Lower bounds from spin-reflection positivity for a hexagonal prism in the attractive Hubbard model

The 12 sites have one orbital each, and the 18 bonds are 1–2–3–4–5–6, 7–8–9–10–11–12, 1–6, 1–7, 2–8, 3–9, 4–10, 5–11, 6–12 and 7–12. The Hamiltonian is H = −t Σ hᵢⱼ + U Σ nᵢ↑nᵢ↓, where hᵢⱼ = Σσ (c†ᵢσ cⱼσ + h.c.) hops along a bond. Here t = 1 and U = −3, so energies are in units of t.

E(N) is the lowest energy of this finite lattice model with N electrons. We certify E(12) and its even neighbours.

Bounds are rounded outwards (lower ones down, upper ones up), unless marked ≈. Differences and percentages come from the printed numbers, and errors marked < are rounded up.

Every multiplet of 12 electrons has a state with six of each spin. Its amplitudes form a 924×924 matrix W, indexed by the up and down occupations a and b. H acts as L(W) = TW + WT + D∘W, where T is the one-body operator for six spinless fermions, ∘ multiplies entries and D(a, b) = −3a·b. So D is minus a Gram matrix.

Replacing a Hermitian W by |W| can't raise that term and changes no other, so some lowest state has W₀ ⪰ 0 (Lieb). If W ≻ 0 and L(W) ⪰ eW, then E(12) tr(W₀W) = tr(W₀L(W)) ≥ e tr(W₀W). This matrix form of Barta's bound needs only 924×924 factorizations for 853,776 amplitudes. The one-electron levels are ±3, ±2 (twice), ±1 and 0 (four times). W = 1 has L(W) = 2T − 18, so the lowest six give e ≈ 2×(−8.000) − 18 = −34.000. The best determinant found gives −27.09982 and a converged Lanczos vector −27.83137. Errors below are measured from the latter, as shares of the correlation energy between the two, 0.73155.

The matrix exp(−βT) is a number-projected BCS state, and multiplying its entries by exp(−gD), a Gutzwiller factor, keeps it positive. With tr W² = 1 and δ = 10⁻⁷ added to the diagonal, the largest e and the Rayleigh quotient bracket E(12) (a dash is below −100):

β | g = 0 | g = 0.05 | g = 0.1 | g = 0.2 | g = 0.3
0.3 | [−29.6, −25.7] | [−30.0, −25.2] | [−30.4, −24.6] | [−31.1, −23.3] | [−31.7, −22.1]
0.5 | [−40, −27.13] | [−29.1, −26.95] | [−29.2, −26.5] | [−30.0, −25.4] | [−30.8, −24.0]
0.7 | [−95, −27.29] | [−36.8, −27.46] | [−28.67, −27.37] | [−29.4, −26.5] | [−30.2, −25.2]
1.5 | [–, −26.5] | [−67, −27.21] | [−37.0, −27.60] | [−30.9, −27.57] | [−30.4, −26.7]
3 | [–, −26.1] | [−80, −26.86] | [−50, −27.36] | [−42, −27.55] | [−41, −26.87]
10 | [–, −26.0] | [–, −26.7] | [–, −27.28] | [–, −27.52] | [–, −26.86]

The best lower bound here, at β = 0.7 and g = 0.1, errs by 115%, and the best upper bound, at β = 1.5 and g = 0.1, by 32%. The latter state's own lower bound is worse than that of W = 1. Lanczos vectors grown from W = 1 needn't be positive, so δ is tuned for their lower bounds.

steps | least eigenvalue of W | δ | E(12) ≥ | error | E(12) ≤ | error
4 | −0.01 | 0.03 | −29.77 | 265% | −26.560 | 174%
8 | −0.002 | 0.03 | −28.82 | 135% | −27.711 | 16%
12 | −0.001 | 0.01 | −28.94 | 152% | −27.795 | 5.0%
16 | −0.001 | 0.003 | −28.36 | 72% | −27.8226 | 1.2%
24 | −4×10⁻⁵ | 3×10⁻⁴ | −27.923 | 13% | −27.83126 | 0.015%
32 | 6×10⁻⁵ | 3×10⁻⁵ | −27.8396 | 1.1% | −27.83137 | <0.002%

After 79 Lanczos steps, W's eigenvalues begin 0.518, 0.512, 0.262, 0.238 and 0.238. With δ = 10⁻⁷ it proves −27.83139 ≤ E(12) ≤ −27.83137, in 7.3 s. Other sectors go the same way.

N | size of W | free electrons | E(N) ≥ | E(N) ≤ | E(N) − E(N − 2)
6 | 220 | −14.000 | −17.2573 | −17.2572 | –
8 | 495 | −16.000 | −21.3718 | −21.3717 | [−4.1146, −4.1144]
10 | 792 | −16.000 | −24.6810 | −24.6808 | [−3.3093, −3.3090]
12 | 924 | −16.000 | −27.8314 | −27.8313 | [−3.1506, −3.1503]
14 | 792 | −16.000 | −30.6810 | −30.6808 | [−2.8497, −2.8494]
16 | 495 | −16.000 | −33.3718 | −33.3717 | [−2.6910, −2.6907]

So at N = 12 the next pair costs 0.3006 to 0.3012 more than the last, against 0.000 for free electrons.